A three-state model of the spin population of Al in triplet AlS⁺, bounded by hand

AlS⁺ has a bond of 2.20 Å, with z pointing from Al to S. Take the Coulomb Hamiltonian Ĥ of 8 electrons (20 more are frozen) in 8 orbitals: 7σ² 8σ² 3π³ 9σ¹ of Hartree–Fock (ROHF) in cc-pVTZ, and the 3 virtual combinations closest to the STO-3G space. A is the spin population of Al, n↑ − n↓ on that atom for the largest S_z. Atomic orbitals are the valence STO-3G functions, projected on the active orbitals and Löwdin-orthogonalized.

Keep only the ROHF determinant Φ and the normalized parts 8σ → 10σ of ĤΦ and 8σ → 9σ of AΦ. In that order, rounding defines a finite model. With rows separated by semicolons, the energy above Φ's, in 0.01 Eh, is
H = [0, 5, 0; 5, 61, −12; 0, −12, 21],
and A = 0.8953 + 0.01B, with
B = [0, 29, 29; 29, −41, −8; 29, −8, −47].
Enclose ⟨B⟩ in the lowest eigenvector ψ of H, whose eigenvalue is E₀. Bounds are rounded outwards.

The bounds on s² and 2sΔ, and the second proof's energy U, are rounded up before they are used. Widths and the percentage come from the printed numbers.

Without its first row and column, H has Gershgorin discs that start at 61 − 12 = 49 and 21 − 12 = 9. By interlacing, its second eigenvalue is at least β = 9. The discs of B give −84 ≤ B ≤ 58. A trial vector with mean energy U and variance σ² is within an angle of ψ whose sine s obeys s² ≤ σ²/(σ² + (β − U)²). If B has mean b and variance Δ² in it, splitting ψ along and across it gives b − 2sΔ − s²(b + 84) ≤ ⟨B⟩ ≤ b + 2sΔ + s²(58 − b).

Φ itself has U = b = 0, σ² = 5² = 25 and Δ² = 29² + 29² = 1682. So s² ≤ 25/(25 + 9²) ≈ 0.236, 2sΔ ≤ 39.9, and ⟨B⟩ lies in [−60, 54].

First-order perturbation theory gives (1, −5/61, 0/21), and 20 times that rounds to v = (20, −2, 0). Then v·v = 404, Hv = (−10, −22, 24) and Bv = (−58, 662, 596), so U = −156/404 ≈ −0.38614, σ² = 1160/404 − U² ≈ 2.7222, b = −2484/404 ≈ −6.149 and Δ² = 796824/404 − b² ≈ 1935. So s² ≤ 2.7222/(2.7222 + 9.386²) ≈ 0.0300, 2sΔ ≤ 15.3, and ⟨B⟩ lies in [−24, 12].

Correcting each entry but the first by its residual over H_ii − U gives (20, −2 + 22.8/61.4, −24/21.4), and 5 times that rounds to v = (100, −8, −6). Then v·v = 10100, Hv = (−40, 84, −30) and Bv = (−406, 3276, 3246), so U = −4492/10100 ≈ −0.444752, σ² = 9556/10100 − U² ≈ 0.74833, b = −86284/10100 ≈ −8.543 and Δ² = 21433528/10100 − b² ≈ 2049. So s² ≤ 0.74833/(0.74833 + 9.445²) ≈ 0.00832, 2sΔ ≤ 8.26, and ⟨B⟩ lies in [−18, 1].

Correcting each entry but the first by its residual over H_ii − U gives (100, −8 − 80.4/61.4, −6 + 32.7/21.4), and 5 times that rounds to v = (500, −47, −22). Then v·v = 252693, Hv = (−235, −103, 102) and Bv = (−2001, 16603, 15910), so U = −114903/252693 ≈ −0.4547138, σ² = 76238/252693 − U² ≈ 0.094937, b = −2130861/252693 ≈ −8.433 and Δ² = 532791710/252693 − b² ≈ 2037. So s² ≤ 0.094937/(0.094937 + 9.455²) ≈ 0.00107, 2sΔ ≤ 2.96, and ⟨B⟩ lies in [−11.5, −5.4].

A second proof needs no gap. If H + λB − L is positive, its mean in ψ gives λ⟨B⟩ ≥ L − E₀ ≥ L − U, with U = −0.4547 from the last v. Each L is just under the lowest eigenvalue of H + λB, found numerically, at the best of 12 round λ of each sign. For λ = 0.005 and L = −0.5026 that matrix is [0.5026, 5.145, 0.145; 5.145, 61.2976, −12.04; 0.145, −12.04, 21.2676]. Eliminating from the last row up, exactly but shown rounded, leaves [0.50161, 5.22709; 5.22709, 54.48152], and finally 0.50161 − 5.22709²/54.48152 ≈ 0.0001. All pivots are positive, so ⟨B⟩ ≥ (−0.5026 + 0.4547)/0.005 = −9.58.

For λ = −0.005 and L = −0.4155 that matrix is [0.4155, 4.855, −0.145; 4.855, 61.6205, −11.96; −0.145, −11.96, 21.6505]. Eliminating from the last row up, exactly but shown rounded, leaves [0.41453, 4.7749; 4.7749, 55.01365], and finally 0.41453 − 4.7749²/55.01365 ≈ 9×10⁻⁵. All pivots are positive, so ⟨B⟩ ≤ (−0.4155 + 0.4547)/(−0.005) = −7.84.

The second proof's interval is 3.5 times narrower than the first proof's best. Together they put ⟨B⟩ in [−9.58, −7.84], and this model's ⟨A⟩ in [0.7995, 0.8169]. Diagonalization (uncertified) gives E₀ = −0.4567, a second eigenvalue of 17.8 against β = 9, and ⟨B⟩ = −8.704, of whose size the width is 20%. With all ³B₂ states of these orbitals, ⟨A⟩ would be 0.756; the bounds cover neither the truncation nor the rounding.